Casimir bounds for Mn₈Cr₄ as a ring of 4 linked triangles

Sites 1, 3, 4, 6, 7, 9, 10, 12 are Mn²⁺ (s = 5/2); sites 2, 5, 8, 11 are Cr³⁺ (s = 3/2). H = Σ J Sᵢ·Sⱼ over 16 bonds (model values, cm⁻¹):
J = 6 on 1–3, 1–12, 3–4, 4–6, 6–7, 7–9, 9–10, 10–12
J = 4 on 1–2, 2–3, 4–5, 5–6, 7–8, 8–9, 10–11, 11–12
Bound E₀, the lowest of its 4.3×10⁸ energies, by splitting H into solvable pieces.

Bounds, including those in the coupled state's steps, are rounded outwards (lower ones down, upper ones up). Gaps, the slack and its shares come from the printed numbers.

If H is a sum of pieces, E₀ is at least the sum of their lowest eigenvalues. S(A) sums the spins on the sites A, so S(A)² = Σ s(s+1) + 2Σ Sᵢ·Sⱼ. Two such spins of sizes a and b, coupled to c (written a ⊗ b → c), have S(A)·S(B) = [c(c+1) − a(a+1) − b(b+1)]/2. Images are under the 8 symmetries generated by (1 3)(4 12)(5 11)(6 10)(7 9) and (1 4 7 10)(2 5 8 11)(3 6 9 12).

Minimizing each bond, E₀ ≥ −8×4×(3/2)×(5/2 + 1) − 8×6×(5/2)×(5/2 + 1) = −588. That would need S₁·S(2,3,12) = −5.25 − 2×8.75 = −22.75, below its minimum −18.75.

A star is a site with some of its neighbours. A linear program shares the couplings among stars:
  3 S₁·S(2,3,12) ≥ −3×(5/2)×(13/2 + 1) = −56.25 [8 images]
  S₂·S(1,3) ≥ −(3/2)×(5 + 1) = −9; likewise S₅·S(4,6), S₈·S(7,9) and S₁₁·S(10,12)
Pairs in several pieces get their full J: 3 + 1 = 4 on 1–2; 2×3 = 6 on 1–3, 1–12 (and pairs equivalent by symmetry). So E₀ ≥ −8×56.25 − 4×9 = −486. No weights do better: ⟨Sᵢ·Sⱼ⟩ = −4.5 on 1–2, 2–3, 4–5, 5–6, 7–8, 8–9, 10–11, 11–12; −8 on 1–3, 4–6, 7–9, 10–12; −6.25 on 1–12, 3–4, 6–7, 9–10 obeys all such inequalities at this energy. But it makes S(1,2,3)² = 21.25 + 2×(−2×4.5 − 8) = −12.75, below its minimum 0.75.

Adding triangles:
  S₁·S(3,12) ≥ −(5/2)×(5 + 1) = −15 [8 images]
  2 S(1,2,3)² ≥ 2×(1/2)×(3/2) = 1.5; likewise S(4,5,6)², S(7,8,9)² and S(10,11,12)²
  4 S₁·S₁₂ ≥ −4×(5/2)×(5/2 + 1) = −35; likewise S₃·S₄, S₆·S₇ and S₉·S₁₀
Pairs in several pieces get their full J: 4 + 2×1 = 6 on 1–3, 1–12 (and pairs equivalent by symmetry). Subtract the squares' s(s+1) terms, 16×8.75 + 8×3.75 = 170. So E₀ ≥ −8×15 + 4×1.5 − 4×35 − 170 = −424.

S(A)², S(B)² and S(A)·S(B) commute, so mixed pieces are solvable too, bonded or not:
  −0.4 S(1,9)·S(10,11,12) + 0.05 S(1,9)² + 0.55 S(10,11,12)² is least at 2 ⊗ 1/2 → 5/2: −0.4×1 + 0.05×6 + 0.55×0.75 = 0.3125 [4 images]
  −0.05 S(1,12)·S(2,9,10) + 0.15 S(1,12)² is least at 1 ⊗ 13/2 → 15/2: −0.05×6.5 + 0.15×2 = −0.025 [8 images]
  2.5 S₁·S(2,3,12) + 0.5 S(2,3,12)² is least at 5/2 ⊗ 11/2 → 3: 2.5×(−16.25) + 0.5×35.75 = −22.75 [8 images]
  −0.55 S₂·S(1,12) + 0.3 S(1,12)² is least at 3/2 ⊗ 1 → 5/2: −0.55×1.5 + 0.3×2 = −0.225 [8 images]
  −0.5 S₁·S₄ ≥ −0.5×(5/2)×(5/2) = −3.125; likewise S₁·S₁₀, S₃·S₆, S₃·S₁₂, S₄·S₇, S₆·S₉, S₇·S₁₀ and S₉·S₁₂
Pairs in several pieces get their full J: 2.5 + 1.1 + 1 − 0.05 − 0.55 = 4 on 1–2; 2×2.5 + 1.1 − 2×0.05 = 6 on 1–3; 1 − 2×0.05 − 0.4 − 0.5 = 0 on 1–4; 0.1 − 2×0.05 = 0 on 1–9; 1 − 0.05 − 0.4 − 0.55 = 0 on 1–11; 2×2.5 + 2×0.6 + 2×0.3 − 2×0.4 = 6 on 1–12 (and pairs equivalent by symmetry). Subtract the squares' s(s+1) terms, 20×8.75 + 6.2×3.75 = 198.25. So E₀ ≥ 4×0.3125 − 8×0.025 − 8×22.75 − 8×0.225 − 8×3.125 − 198.25 = −406.

Any state's mean energy bounds E₀ from above. A collinear state with 3, 6, 9, 12 down frustrates 1–2, 4–5, 7–8, 10–11 and gives −8×37.5 − 4×15 + 4×15 = −300. In a coupled state Sᵢ acts as gᵢS(A) (projection theorem), with g = 1 at first. Joining A to B adds the energy K times the product S(A)·S(B), where K = Σ J gᵢgⱼ over the bonds between them:
  Align S(2,4,11) to 11/2: g = 3/11 for s = 3/2 and 5/11 for s = 5/2.
  Align S(6,8,9) to 13/2: g = 3/13 for s = 3/2 and 5/13 for s = 5/2, inner bonds 4×3.75 = 15.
  S(2,4,11) with S₅, 11/2 ⊗ 3/2 → 4: product (20 − 35.75 − 3.75)/2 = −9.75, K = 4×(5/11) = 20/11, energy −195/11; g scales by (35.75 − 9.75)/20 = 13/10 and −3/10.
  S₁ with S(2,4,5,11), 5/2 ⊗ 4 → 13/2: product (48.75 − 8.75 − 20)/2 = 10, K = 4×(39/110) = 78/55, energy 156/11; g scales by (8.75 + 10)/48.75 = 5/13 and 8/13.
  S(1,2,4,5,11) with S₃, 13/2 ⊗ 5/2 → 4: product (20 − 48.75 − 8.75)/2 = −18.75, K = 6×(5/13) + 4×(12/55) + 6×(4/11) = 3834/715, energy < −100.54; g scales by (48.75 − 18.75)/20 = 3/2 and −1/2.
  S(1…5,11) with S₁₀, 4 ⊗ 5/2 → 13/2: product (48.75 − 20 − 8.75)/2 = 10, K = 4×(18/55) = 72/55, energy 144/11; g scales by (20 + 10)/48.75 = 8/13 and 5/13.
  S(1…5,10,11) with S₁₂, 13/2 ⊗ 5/2 → 4: product (20 − 48.75 − 8.75)/2 = −18.75, K = 6×(60/169) + 6×(5/13) + 4×(144/715) > 5.2434, energy < −98.31; g scales by (48.75 − 18.75)/20 = 3/2 and −1/2.
  S(1…5,10,11,12) with S(6,8,9), 4 ⊗ 13/2 → 5/2: product (8.75 − 20 − 48.75)/2 = −30, K = 6×(5/13)×(72/143) + 4×(−216/845)×(5/13) + 6×(5/13)×(15/26) > 2.1000, energy < −63.00; g scales by (20 − 30)/8.75 = −8/7 and 15/7.
  S(1…6,8…12) with S₇, 5/2 ⊗ 5/2 → 0: product (0 − 8.75 − 8.75)/2 = −8.75, K = 2×6×(75/91) + 4×(45/91) = 1080/91, energy −1350/13.
So E₀ ≤ 15 − 195/11 + 156/11 − 100.54 + 144/11 − 98.31 − 63.00 − 1350/13 < −341.15, with S = 0.

method | certified E₀ | relative gap to −364.32
16 bonds | ≥ −588.00 | 61%
+ 36 stars | ≥ −486.00 | 33%
+ 4 triangles | ≥ −424.00 | 16%
36 pieces as above | ≥ −406.00 | 11%
best mixed pieces found on pairs, ≤ 6 connected sites, stars or bicliques (<0.1 s) | ≥ −403.97 | 11%
SDP, ⟨O†O⟩ ≥ 0 for O linear in the spins (12 moments, <0.1 s) | ≥ −440.01 | 21%
SDP, O quadratic (321 moments, 0.2 s) | ≥ −369.52 | 1.4%
collinear | ≤ −300.00 | 18%
coupled | ≤ −341.15 | 6.4%
matrix-product state (80 multiplets kept, S = 0, 4 s) | ≤ −364.32 | 0

Uncertified ⟨Sᵢ·Sⱼ⟩, averaged over images, in the matrix-product state (coupled state in brackets): −1.17 (−0.39) on 1–2, −6.42 (−6.86) on 1–3, −7.20 (−6.84) on 1–12. The last split's slack, −364.32 + 406 = 41.68, divides among its pieces by how far their means in that state (from unrounded correlations) exceed their minima:
piece | mean | minimum | share with images
−0.4 S(1,9)·S(10,11,12) + 0.05 S(1,9)² + 0.55 S(10,11,12)² | 3.37 | 0.3125 | 29%
−0.55 S₂·S(1,12) + 0.3 S(1,12)² | 1.08 | −0.225 | 25%
2.5 S₁·S(2,3,12) + 0.5 S(2,3,12)² | −21.49 | −22.75 | 24%
−0.05 S(1,12)·S(2,9,10) + 0.15 S(1,12)² | 0.53 | −0.025 | 11%
−0.5 S₁·S₄ | −2.57 | −3.125 | 11%